One electron in BH₂⁶⁺, with neighbouring nuclei 0.5 bohr apart

Nuclei of charges 5, 1 and 1 are fixed in that order on a line, 0.5 bohr apart. In atomic units and in the continuum, an electron has h = −∇²/2 − Σ Zₖ/rₖ. Bound its lowest level E.

Final and intermediate bounds are rounded outwards (lower ones down, upper ones up), with their coefficients and those of P rounded in the safe direction. Gaps come from the printed bounds.

1. The united atom. With kinetic shares 5/7, 1/7, 1/7, h is an average of atoms of charge 7, so E ≥ −7²/2 = −24.5.

2. One function on each nucleus. With K = (κ² − ∇²)/2, each 1/rₖ is K/κ on e^(−κrₖ) and at most K/(2κ) on its K-orthogonal complement (Coulomb Sturmians). In K's inner product their normalized overlap is S = (1 + κd)e^(−κd) at distance d. So h's nth level is at least −κ²/2 if Σ Zₖ + λₙ ≤ 2κ, where λₙ is the nth largest eigenvalue of SₖₗZₗ.
At κ = 6.05, S is at most 0.1955 (d = 0.5) and 0.0167 (d = 1), and λ₁ is at most the largest row sum with the weights 1, 0.24, 0.032:
nucleus 1: 5 + 0.24·0.1955 + 0.032·0.0167 ≤ 5.048
nucleus 2: 1 + (5.032·0.1955)/0.24 ≤ 5.099
nucleus 3: 1 + (0.24·0.1955 + 5·0.0167)/0.032 ≤ 5.076
As 7 + 5.099 ≤ 2·6.05, E ≥ −6.05²/2 ≥ −18.31.

3. Sharing between pairs of nuclei. Take a charge 1 from each end of 1–2 and a charge 1 from each end of 1–3, and share the kinetic energy in proportion to charge. That makes h an average of diatomics h′ with charges 7/2 and 7/2, and of atoms of charge 7 with weight 3/7. Let R be a diatomic's length, and r₁ and r₂ the distances to its ends. Put ξ = (r₁ + r₂)/R, η = (r₂ − r₁)/R, x = η² and ψ = (ξ + c)^σ·e^(−pξ)P(x), with σ = 7R/(2p) − 1. Then h′ψ/ψ + 2p²/R² = (GP/P − f)/(2r₁r₂), where y = 1/(ξ + c),
f = σ[2pc + σ + 1 − 2(p(c² − 1) + cσ)y + (σ − 1)(c² − 1)y²] and GP = (1 − x)(p²P − 2P′ − 4xP″) + 4xP′.
By Barta's inequality, P > 0 and GP ≥ P·max f prove that h′ is at least −2p²/R². P comes from the power series, and a polynomial is nonnegative on [0, 1] if its coefficients' running sums are.
R = 0.5, p = 1.35: σ = 3.5/2.7 − 1 ≈ 0.29630, and c = 0.9 gives f ≤ 1.105 − 0.006y + 0.040y² ≤ 1.113 for 0 < y ≤ 1/1.9. P = 1 + 0.35x + 0.04x² has GP − 1.113P = 0.0095 + 0.045825x + 0.190505x² − 0.0729x³, with running sums 0.0095, 0.055325, 0.24583, 0.17293. So h′ ≥ −2·1.35²/0.5² ≥ −14.58.
R = 1, p = 2.28: σ = 7/4.56 − 1 ≈ 0.53509, and c = 0.89 gives f ≤ 2.994 − 0.002y + 0.052y² ≤ 3.008 for 0 < y ≤ 1/1.89. P = 1 + 1.095x + 0.314x² + 0.042x³ has GP − 3.008P = 0.0004 + 0.002088x + 0.0155376x² + 0.2236992x³ − 0.2183328x⁴, with running sums 0.0004, 0.002488, 0.0180256, 0.2417248, 0.023392. So h′ ≥ −2·2.28²/1² ≥ −10.40.
Hence E ≥ −(3/7)(49/2) − (2/7)·14.58 − (2/7)·10.40 = −6173/350 ≥ −17.64.

4. A ball around each nucleus. For any vector field F, −∇² ≥ div F − F². Take F outward, of size Z(1 − x²) with x = r/a, in disjoint balls of radius a, and zero outside. In a ball that leaves the potential −W, with W ≤ Z²(1 − x²)²/2 + 2Zx/a + Σ Zₖ/(dₖ − ax), summed over the other nuclei at distances dₖ. That sum is convex, so it lies below its chord. The resulting quartic is convex for x ≥ 0.6, and below that x² − x⁴/2 ≥ 0.82x². Outside the balls the attraction is harmonic, so it peaks on a surface, where it's below W. Hence E ≥ −max W.
Nucleus 1, a = 0.375: the chord runs from 1/0.5 + 1 = 3 to 1/0.125 + 1/0.625 = 9.6, so
W ≤ 15.5 + 33.27x − 25x² + 25x⁴/2 ≤ max(15.5 + 0.6·33.27 − 0.36·20.5, 36.27) = 36.27.
Nucleus 2, a = 0.125: the chord runs from 6/0.5 = 12 to 6/0.375 = 16, so
W ≤ 12.5 + 20x − x² + x⁴/2 ≤ max(12.5 + 0.6·20 − 0.36·0.82, 32) = 32.
Nucleus 3, a = 0.125: the chord runs from 1/0.5 + 5 = 7 to 1/0.375 + 5/0.875 ≤ 8.381, so
W ≤ 7.5 + 17.39x − x² + x⁴/2 ≤ max(7.5 + 0.6·17.39 − 0.36·0.82, 24.39) = 24.39.
So E ≥ −36.27.

5. A trial state. Put e^(−s) at nucleus 1, with s = 5r. Its kinetic energy is (1/2)·5², and its potential is 5·v(s), with v = 1/s − (1/s + 1)e^(−2s).
Charge 5 at the centre: v = 1.
Charge 1 at distance 0.5: s = 2.5 and v ≥ 0.39056.
Charge 1 at distance 1: s = 5 and v ≥ 0.19994.
So E ≤ (1/2)·5² − 5·(5 + 0.39056 + 0.19994) ≤ −15.45.

Result: −17.64 ≤ E ≤ −15.45. Relative to the trial state's total binding, 15.45, the gaps are 58.6% (united atom), 18.5% (Sturmians), 14.2% (pairs of nuclei) and 135% (balls). A Gaussian basis gives −15.53 (uncertified), 2.11 above the lower bound and 0.08 below the upper. The nuclei repel by 6/0.5 + 5 = 17, so the total is at least −0.64, above the −25/2 of separated nuclei.

Second case. Nuclei of charges 5, 1 and 1 are fixed in that order on a line, 2 bohr apart.

1. The united atom. As in the last case.

2. A ball around each nucleus.
Nucleus 1, a = 1.5: the chord runs from 1/2 + 1/4 = 0.75 to 1/0.5 + 1/2.5 = 2.4, so
W ≤ 13.25 + 8.317x − 25x² + 25x⁴/2 ≤ max(13.25 + 8.317²/(4·20.5), 9.067) ≤ 14.10.
Nucleus 2, a = 0.5: the chord runs from 6/2 = 3 to 6/1.5 = 4, so
W ≤ 3.5 + 5x − x² + x⁴/2 ≤ max(3.5 + 0.6·5 − 0.36·0.82, 8) = 8.
Nucleus 3, a = 0.5: the chord runs from 1/2 + 5/4 = 1.75 to 1/1.5 + 5/3.5 ≤ 2.096, so
W ≤ 2.25 + 4.346x − x² + x⁴/2 ≤ max(2.25 + 0.6·4.346 − 0.36·0.82, 6.096) ≤ 6.10.
So E ≥ −14.1.

3. A trial state. Put e^(−s) at nucleus 1, with s = 5r. Its kinetic energy is (1/2)·5², and its potential is 5·v(s), with v = 1/s − (1/s + 1)e^(−2s).
Charge 5 at the centre: v = 1.
Charge 1 at distance 2: s = 10 and v ≥ 0.099999.
Charge 1 at distance 4: s = 20 and v ≥ 0.049999.
So E ≤ (1/2)·5² − 5·(5 + 0.099999 + 0.049999) ≤ −13.24.

Result: −14.1 ≤ E ≤ −13.24. Relative to the trial state's total binding, 13.24, the gaps are 85.0% (united atom) and 6.5% (balls). The nuclei repel by 6/2 + 5/4 = 4.25, so the total is at least −9.85, above the −25/2 of separated nuclei.

Third case. Nuclei of charges 5, 1 and 1 are fixed in that order on a line, 3 bohr apart.

1. The united atom. As in the last case.

2. A ball around each nucleus.
Nucleus 1, a = 2.25: the chord runs from 1/3 + 1/6 = 0.5 to 1/0.75 + 1/3.75 = 1.6, so
W ≤ 13 + 5.545x − 25x² + 25x⁴/2 ≤ max(13 + 5.545²/(4·20.5), 6.045) ≤ 13.38.
Nucleus 2, a = 0.75: the chord runs from 6/3 = 2 to 6/2.25 ≤ 2.667, so
W ≤ 2.5 + 3.334x − x² + x⁴/2 ≤ max(2.5 + 0.6·3.334 − 0.36·0.82, 5.334) ≤ 5.34.
Nucleus 3, a = 0.75: the chord runs from 1/3 + 5/6 ≤ 1.167 to 1/2.25 + 5/5.25 ≤ 1.397, so
W ≤ 1.667 + 2.897x − x² + x⁴/2 ≤ max(1.667 + 0.6·2.897 − 0.36·0.82, 4.064) ≤ 4.07.
So E ≥ −13.38.

3. A trial state. Put e^(−s) at nucleus 1, with s = 5r. Its kinetic energy is (1/2)·5², and its potential is 5·v(s), with v = 1/s − (1/s + 1)e^(−2s).
Charge 5 at the centre: v = 1.
Charge 1 at distance 3: s = 15 and v ≥ 0.066666.
Charge 1 at distance 6: s = 30 and v ≥ 0.033333.
So E ≤ (1/2)·5² − 5·(5 + 0.066666 + 0.033333) ≤ −12.99.

Result: −13.38 ≤ E ≤ −12.99. Relative to the trial state's total binding, 12.99, the gaps are 88.6% (united atom) and 3.0% (balls). The nuclei repel by 6/3 + 5/6 ≥ 2.83, so the total is at least −10.55, above the −25/2 of separated nuclei.